Bounds on the hydrogen-migration energies of HAlS

HAlS lies in the yz plane, with z pointing from Al to S and H on the +y side. The geometries, and the symmetries whose lowest states are wanted, are (each labelled in its own group):
∠HAlS | Al–H | Al–S | state | configuration
50° | 1.84 Å | 2.11 Å | ¹A′ in Cs | 9a′² 10a′² 11a′² 3a″² 12a′²
70° | 1.65 Å | 2.09 Å | ¹A′ in Cs | 9a′² 10a′² 11a′² 3a″² 12a′²
90° | 1.61 Å | 2.07 Å | ¹A′ in Cs | 9a′² 10a′² 11a′² 3a″² 12a′²
180° | 1.57 Å | 2.01 Å | ¹A₁ in C₂v | 7σ² 8σ² 9σ² 3π⁴

At each geometry Ĥ is the Coulomb Hamiltonian of 10 electrons (20 more are frozen) in 9 orbitals: the highest occupied orbitals of restricted Hartree–Fock in cc-pVTZ, and the virtual combinations that complete the STO-3G space by largest overlap. Its rounded integrals define a finite-basis problem, not the continuum one. Bound the energy differences, in mEh, from k Lanczos steps on each Hartree–Fock (HF) determinant. Bounds are rounded outwards. Widths are taken from the printed bounds; other table entries, intermediate steps and diagnostics use unrounded values.

As exceptions, Ritz differences, bounds on differences and percentages based on them come from bounds that are already rounded. The percentage after “at least” is rounded down.

Count each spectrum from its own HF energy (−640.075 Eh at 180°), so that the first Lanczos element is a₁ = 0. Later diagonal elements are a_k, and off-diagonal ones b_k. β is the second level rounded down, proved by an untimed Cholesky factorization of the whole matrix with its lowest state lifted. Percentages are the largest uncertified weights of excitations.
∠HAlS | HF energy | states | second level | β | largest part of b₁² | b₁ | a₂ | b₂
50° | 43.67664 | 2744 | 82% 12a′ → 13a′ | 145 | 11% 10a′² → 13a′² | 243.53 | 1218.20 | 552.05
70° | 97.15402 | 2744 | 68% 12a′ → 13a′ | 61 | 9.0% 11a′ 12a′ → 13a′ 14a′ | 257.50 | 1146.08 | 633.68
90° | 80.36543 | 2744 | 56% 12a′ → 13a′ | 72 | 7.9% 11a′ 12a′ → 13a′ 14a′ | 257.50 | 1200.18 | 657.11
180° | 0 | 1436 | 91% 3π → 4π | 260 | 16% 9σ 3π → 10σ 4π | 240.66 | 1374.06 | 623.79

The lowest Ritz value U is an upper bound, and Temple's U − σ²/(β − U) a lower one. Lehmann's, the best from the same moments, is the lowest level after adding the diagonal element that makes β an eigenvalue. Take k = 2. At 180°, U = 1374.06/2 − √(1374.06²/4 + 240.66²) ≈ −40.93, with the residual σ = 623.79×40.93/√(240.66² + 40.93²) = 104.59, so Temple gives −40.93 − 104.59²/300.93 ≈ −77.3. Lehmann's extra element is 260 + 623.79²/(1374.06 − 260 + 240.66²/260) = 551.1, which gives −70.8. At 70°, U = 1146.08/2 − √(1146.08²/4 + 257.50²) ≈ −55.20, with the residual σ = 633.68×55.20/√(257.50² + 55.20²) = 132.82, so Temple gives −55.20 − 132.82²/116.20 ≈ −207.1. Lehmann's extra element is 61 + 633.68²/(1146.08 − 61 + 257.50²/61) = 245.9, which gives −177.3.

To enclose the difference between 70° and 180° (uncertified, 74.51), start from that of the HF energies, add a bound on the first one's correlation energy, and subtract the opposite bound on the second's. The correlation energies shown use Lehmann's bound:
k | ms | correlation, 180° | correlation, 70° | Ritz difference (no bound) | Temple | Lehmann | width/difference
1 | 10 | [−222.8, 0] | [−1087.0, 0] | 97.2 | [−989.9, 320.0] | [−989.9, 320.0] | 18
2 | 20 | [−70.8, −40.9] | [−177.3, −55.1] | 83.0 | [−69.1, 119.4] | [−39.3, 112.9] | 2.0
3 | 30 | [−53.8, −46.0] | [−101.2, −64.9] | 78.25 | [23.2, 89.5] | [41.9, 86.1] | 0.59
4 | 40 | [−50.2, −47.4] | [−82.9, −68.1] | 76.45 | [49.5, 81.4] | [61.6, 79.3] | 0.24
6 | 59 | [−48.83, −48.22] | [−73.7, −70.2] | 75.17 | [67.27, 76.83] | [71.67, 75.79] | 0.055
8 | 79 | [−48.61, −48.44] | [−71.80, −70.82] | 74.77 | [72.29, 75.27] | [73.79, 74.95] | 0.016
10 | 99 | [−48.530, −48.496] | [−71.35, −71.00] | 74.65 | [73.500, 74.729] | [74.300, 74.685] | 0.0052
12 | 120 | [−48.513, −48.505] | [−71.21, −71.08] | 74.58 | [74.159, 74.600] | [74.449, 74.588] | 0.0019

Against the uncertified −48.51 and −71.15, the printed upper bounds at k = 4 are off by 1.11 and 3.05, which cancel to 1.94 in their difference. In the enclosure they add, along with Lehmann's 1.69 and 11.75, to 17.6 before its own rounding. The first row to prove that 70° lies above 180° is k = 3. Correlation within this space lowers the difference by at least 23%.

∠HAlS | largest weights (uncertified) | correlation, k = 12 | above 180° | kJ/mol | CCSD(T), kJ/mol
50° | 94% RHF | [−54.617, −54.605] | [37.564, 37.585] | [98.62, 98.68] | 89.8
70° | 91% RHF and 2.1% 12a′² → 13a′² | [−71.21, −71.08] | [74.449, 74.588] | [195.46, 195.84] | 177.5
90° | 91% RHF and 2.5% 12a′² → 13a′² | [−68.61, −68.48] | [60.260, 60.399] | [158.21, 158.58] | 145.8
180° | 95% RHF | [−48.513, −48.505] | 0 | 0 | 0

No other symmetry of the same spin in this space falls below these bounds. So in this model any path from 180° through the 70° geometry climbs at least 195.46 kJ/mol; other paths are not bounded. The last column, uncertified, correlates the valence electrons in all of cc-pVTZ. It puts 70° 9.3% below the middle of its interval, an effect of the small space that the bounds do not cover.